Is there a gap in a qubit chain with the moves 0001 ↔ 0010, 0011 ↔ 1100 and 0101 ↔ 1010?

Each site of an infinite chain has the states |0⟩, |1⟩, and H = Σhᵢ, where hᵢ acts on 4 consecutive sites as P₁ + P₂ + P₃, with orthogonal projectors on
P₁: |0001⟩ − 3|0010⟩
P₂: 2|0011⟩ + 3|1100⟩
P₃: 2|0101⟩ − |1010⟩
Bound Δ, the infimum of the positive spectrum over all finite defects and domain walls between zero-energy states.

All bounds are rounded outwards (lower ones down, upper ones up).

The moves conserve the count N(1). Up to period 3, the repeating patterns on which no term acts are 0, 1 and 011.

Upper bounds. H maps a finite defect in such patterns only to other shapes and positions of it, and any positive level among these is at least Δ (z is the Bloch phase per step, tried at ±1). A search of hundreds of defects for low levels gave these examples:
- …000 1 000… only hops, in steps of 1. On it 10H = 10 − 3z − 3z⁻¹. At z = 1 this is 2/5.
- …111 010 111… only hops, in steps of 1. On it 5H = 5 − 2z − 2z⁻¹. At z = 1 this is 1/5.
- …111 00 111… only hops, in steps of 2. On it 13H = 13 + 6z + 6z⁻¹. At z = −1 this is 1/13.
- …111 011011 000… reaches more than 1000 shapes. Keeping 3, 10, 40, 200, 1000 of them, always adding the narrowest neighbour (widths up to 8, 8, 8, 9, 12), and minimizing ⟨H²⟩/⟨H⟩, which ignores zero modes, gives Δ ≤ 0.590, 0.101, 0.0578, 0.0456, 0.0364.

On 5 sites, h₁+h₂ splits the strings on which it acts into connected classes:
00001 00010 00100: [[1,−3,0], [−3,10,−3], [0,−3,9]]/10, eigenvalues 0, 7/10, 13/10
00011 00101 01010 01100 10100: [[53,−39,0,60,0], [−39,221,−52,0,0], [0,−52,130,0,−52], [60,0,0,90,0], [0,0,−52,0,26]]/130, characteristic polynomial x(1625x⁴ − 6500x³ + 8270x² − 3540x + 153), eigenvalues 0, 0.0485, 0.926, 1.07, 1.95
00110 11000 (and 3 more with this spectrum): [[4,6], [6,9]]/13, eigenvalues 0, 1
01011 10101 11010: [[4,−2,0], [−2,5,−2], [0,−2,1]]/5, eigenvalues 0, 3/5, 7/5

On 7 sites, h₁+h₂+h₃+h₄ has these lowest classes:
the 14 strings connected to 0000011: eigenvalues 0.0130, 0.0278, 0.0477, 0.520, …
the 33 strings connected to 0000111: eigenvalues 0.00155, 0.00948, 0.0281, 0.0298, …
the 9 strings connected to 0001111: eigenvalues 0, 0.0282, 0.0811, 0.542, 0.898, …
the 9 strings connected to 0011011: eigenvalues 0, 0.0295, 0.212, 0.440, 0.543, …
0101101 1000111 1001011 1010101 1011001 1011010 1101001: [[104,0,0,−52,0,0,0], [0,53,−39,0,60,0,0], [0,−39,221,−52,0,0,0], [−52,0,−52,260,0,−52,−52], [0,60,0,0,90,0,0], [0,0,0,−52,0,26,0], [0,0,0,−52,0,0,26]]/130, characteristic polynomial x(5x − 1)(8125x⁵ − 47125x⁴ + 95625x³ − 81275x² + 25592x − 918), eigenvalues 0, 0.0409, 1/5, 0.709, 0.988, …
1001101 1001110 1110001 1110010: [[40,0,60,0], [0,40,0,60], [60,0,103,−39], [0,60,−39,207]]/130, characteristic polynomial x(x − 1)(13x² − 26x + 4), eigenvalues 0, (13 − 3√13)/13, 1, (13 + 3√13)/13

Lower bounds. Let εₘ be the least nonzero level of m consecutive terms with open ends. Terms more than 3 apart commute, so their products are ≥ 0, and ‖h‖ ≤ 1. Squaring the block and adding its translates, as Knabe did, then gives Δ ≥ (mεₘ − 3²)/(m − 3), which no length below makes positive. A semidefinite program also looks for a γ for which H² − γH splits into positive m-term pieces and positive distant products, so Δ ≥ γ.
m | largest matrix | εₘ ≥ | in the class of | unknowns in the program | γ | seconds
4 | 33 | 0.00155 | 0000111 | 103 | fails (≈ −1.0) | 0.06
5 | 66 | 0.00293 | 00001111 | 805 | fails (≈ −0.47) | 0.3
6 | 126 | 0.000886 | 000011111 | – | not run | 0.02
7 | 252 | 0.000712 | 0000111111 | – | not run | 0.08

So Δ ≤ 0.0364, and none of these lower bounds is positive.